Certified correlations of the spin-(1, 3/2) Heisenberg chain

Each cell n ∈ ℤ has spins aₙ and bₙ of lengths 1 and 3/2 (ħ = 1), and

H = Σₙ [aₙ·bₙ + bₙ·aₙ₊₁].

Bound the mean of O = aₙ·bₙ₊₁, averaged over n, in every ground state, and then other correlations.

Bounds are rounded outwards (lower ones down, upper ones up). Widths come from the printed bounds.

The spectrum of O runs from −2.5 to 1.5. A matrix-product state of bond dimension χ = 48 has energy at most U = −3.8619 per cell. A ground state of H is a trial state for H + tΣₙO, so if that operator's energy is at least L(t), then t⟨O⟩ ≥ L(t) − U.

For t = 0.5, that operator is the sum of the translates of

K = 0.9 a₂·b₂ + 0.1 a₃·b₃ + 0.9 b₁·a₂ + 0.1 b₂·a₃ + 0.5 a₂·b₃.

The lowest sectors of K begin at −4.007 for total spin 3/2, −4.6384 for 5/2 and −4.355 for 7/2. So ⟨O⟩ ≥ (−4.639 + 3.8619)/0.5 ≥ −1.555.

For t = −0.25, take

K = 0.35 a₁·b₁ + 0.65 a₂·b₂ + b₁·a₂ − 0.25 a₁·b₂.

The lowest sectors of K begin at −3.7089 for total spin 1, −3.7086 for 2 and −3.267 for 3. So ⟨O⟩ ≤ (−3.709 + 3.8619)/(−0.25) ≤ −0.611.

Averaged over translations, any state's density matrix on the consecutive sites a₁, b₁, a₂, b₂, a₃, b₃ (written a₁…b₃) has equal marginals on its first and last four spins. Minimizing the energy over all such matrices, at round values of t picked with hindsight from the optimization below, gives:

t | L(t) | ⟨O⟩
−0.5 | −3.667 | ≤ −0.389
−0.2 | −3.6806 | ≤ −0.906
−0.1 | −3.7757 | ≤ −0.862
0.2 | −4.1710 | ≥ −1.546
0.5 | −4.632 | ≥ −1.541
1 | −5.501 | ≥ −1.640

With t optimized for each side, and shown rounded, the interval closes as follows. Each row rests on separate certificates, which are not printed. Widths are fractions of the operator's spectral range.

best cluster tried of each length, by L(0) | L(0) | best t (lower, upper) | ⟨O⟩ | width | time
a₁…b₂ | −4.00001 | 1.27, −0.2004 | −2.278 to −0.739 | 38% | 0.1 s
b₁…b₃ | −3.926 | 0.4068, −0.2339 | −1.544 to −0.772 | 19% | 0.3 s
a₁…b₃ | −3.899 | 0.3218, −0.1537 | −1.521 to −0.934 | 15% | 1 s

Without any U, a₁…b₃ allows −2.5 to 1.5; with U = −2.99999 (χ = 1), −2.202 to 1.139; with U = −3.769 (χ = 2), −1.711 to −0.470; with U = −3.846 (χ = 4), −1.566 to −0.836.

The same method bounds other means. The last two columns, from the density matrix that gives L(0) and from the trial state, are uncertified.

operator | spectral range | proved on a₁…b₃ | width | at L(0) | trial state
aₙ·bₙ | 4 | −2.123 to −1.739 | 9.6% | −1.949 | −1.931
(aₙ·bₙ)² | 5.25 | 4.050 to 5.037 | 19% | 4.560 | 4.503
aₙ·aₙ₊₁ | 3 | 0.747 to 0.954 | 6.9% | 0.872 | 0.807
bₙ·bₙ₊₁ | 6 | 1.865 to 2.180 | 5.3% | 2.055 | 1.953
aₙ·bₙ₊₁ | 4 | −1.521 to −0.934 | 15% | −1.278 | −1.072
aₙ·aₙ₊₂ | 3 | 0.350 to 0.954 | 20% | 0.872 | 0.570
bₙ·bₙ₊₂ | 6 | 1.382 to 2.180 | 13% | 2.055 | 1.574

These averages over n have consequences. The spins aₙ and bₙ are entangled for at least some n, as −1.739 < −1.5, the limit for separable states.